Quantum bond vibrations in an acyclic C₁₁H₁₃⁻ skeleton

In a Su–Schrieffer–Heeger model without Coulomb terms, 12 π electrons in all, each of spin ½, move on 11 carbon atoms, bonded along 1–2–3–4–5–6–7–8, 5–10–11, 6–9. The one-electron matrix h has −t on each of the 10 bonds, and each t is the coordinate of its own untruncated oscillator, with the potential (t − 1)²/κ and the quantum ω. In units of an unstrained bond's hopping, κ = 0.6 and ω = 0.1. Enclose the ground energy E, counted from the free oscillators' zero-point energy.

Bounds are rounded outwards (lower ones down, upper ones up), and both terms of a bond's energy are rounded so as to lower it. The tables' gaps come from the printed numbers.

At t = 1, det(x + h) = x(x² − x − 1)(x² + x − 1)(x⁶ − 7x⁴ + 12x² − 5). The occupied Hückel levels are −2.157, −1.618, −1.314, −0.789, −0.618, 0, which before rounding give −12.991. A Lewis structure that doubles 2–3, 4–5, 6–9, 7–8, 10–11, at t = 1.6, gives E ≤ −5·2.6 = −13.

At any geometry the electrons' energy is at least −tr|X| + μ, with X = h − μ, and tr|X| ≤ tr(A + XA⁻¹X)/2 for every matrix A > 0. That is quadratic in the t's, so H lies above a set of softened harmonic oscillators. For μ = 0 and a diagonal A, each atom adds −A/2. A bond gains −ct², with c the mean of 1/A on its two atoms, and its ground energy is −c/(1 − κc) + (ω/2)(√(1 − κc) − 1).
A = 2, as in McClelland's bound, gives E ≥ −11·1 − 10(0.7143 + 0.0082) = −18.225. Better, take A = 1.5 on the four atoms with one bond, 2 on the five atoms with two bonds and 2.4 on the two atoms with three bonds:
three bonds of type 1–2: c = 7/12, 1 − κc = 13/20, energy −0.8975 − 0.0097
one bond of type 1–3: c = 13/24, 1 − κc = 27/40, energy −0.8025 − 0.009
two bonds of type 2–2: c = 1/2, 1 − κc = 7/10, energy −0.7143 − 0.0082
three bonds of type 2–3: c = 11/24, 1 − κc = 29/40, energy −0.6322 − 0.0075
one bond of type 3–3: c = 5/12, 1 − κc = 3/4, energy −0.5556 − 0.0067
So E ≥ −(4·1.5 + 5·2 + 2·2.4)/2 − 3·0.9072 − 1·0.8115 − 2·0.7225 − 3·0.6397 − 1·0.5623 = −17.8595.

From above, relaxing the bonds to t = 1 + κp, with p the bond order, moves the levels to −2.88, −2.25, −1.89, −1.23, −1.02, 0, at an elastic cost of 2.782. From the unrounded levels, that determinant gives E ≤ −15.742, and mixing in states with one phonon and one electron–hole pair gives E ≤ −15.770 (20 ms). The unrounded levels' HOMO–LUMO gap goes from 0.618 to 1.015. The tables give upper minus lower bound relative to the upper bound's gain over Hückel, here 2.779. The choice A = |X|, with μ at the Fermi level, makes the inequality exact at one geometry. At the relaxed one its diagonal is 1.40, 1.92, 1.75, 1.80, 2.01, 2.16, 1.88, 1.47, 1.32, 1.90, 1.42. The first two rows are worked above, and each later bound is a separate certificate with a full matrix A.
A | E ≥ | gap
a number | −18.225 | 88%
by number of bonds | −17.8595 | 75%
|X| with every t ≈ 1.39 | −16.235 | 17%
|X| at the relaxed geometry | −15.886 | 4.2%
optimized (40 ms) | −15.882 | 4.0%

At the relaxed geometry the comparison potential touches the true one and is convex, so for classical nuclei that geometry is the global minimum (to 10⁻⁶ in energy). The optimized A leaves frequencies of 0.60, 0.62, 0.64, 0.66, 0.69, 0.76, 0.78, 0.82, 0.83, 0.85 times ω. Against the determinant it loses 0.140, 2.0% of that in the potential's minimum and 98.0% in zero-point energy, while the phonon admixture gains 0.028. Uncertified:
bonds | Hückel p | relaxed t | mean t in the lower bound
1–2 | 0.83 | 1.52 | 1.51
2–3 | 0.53 | 1.28 | 1.28
3–4 | 0.70 | 1.43 | 1.43
4–5 | 0.58 | 1.35 | 1.34
5–6 | 0.44 | 1.25 | 1.25
5–10 | 0.49 | 1.27 | 1.27
6–7 | 0.41 | 1.20 | 1.21
6–9 | 0.78 | 1.49 | 1.48
7–8 | 0.91 | 1.56 | 1.56
10–11 | 0.85 | 1.52 | 1.52

one change | range of relaxed t | E ≥, relaxed A | E ≥, optimized A | E ≤ | gap
ω = 0.03 | as above | −15.786 | −15.785 | −15.751 | 1.2%
ω = 0.3 | as above | −16.172 | −16.147 | −15.819 | 12%
ω = 0.5 | as above | −16.458 | −16.397 | −15.859 | 19%
ω = 1 | as above | −17.173 | −16.977 | −15.939 | 35%
κ = 0.1 | 1.04 to 1.09 | −13.474 | −13.474 | −13.451 | 5.0%
κ = 0.2 | 1.08 to 1.18 | −13.956 | −13.955 | −13.912 | 4.7%
κ = 0.3 | 1.11 to 1.28 | −14.438 | −14.437 | −14.375 | 4.5%
κ = 1.2 | 1.34 to 2.15 | −18.805 | −18.789 | −18.592 | 3.5%
κ = 1.5 | 1.40 to 2.45 | unstable | −20.255 | −20.016 | 3.4%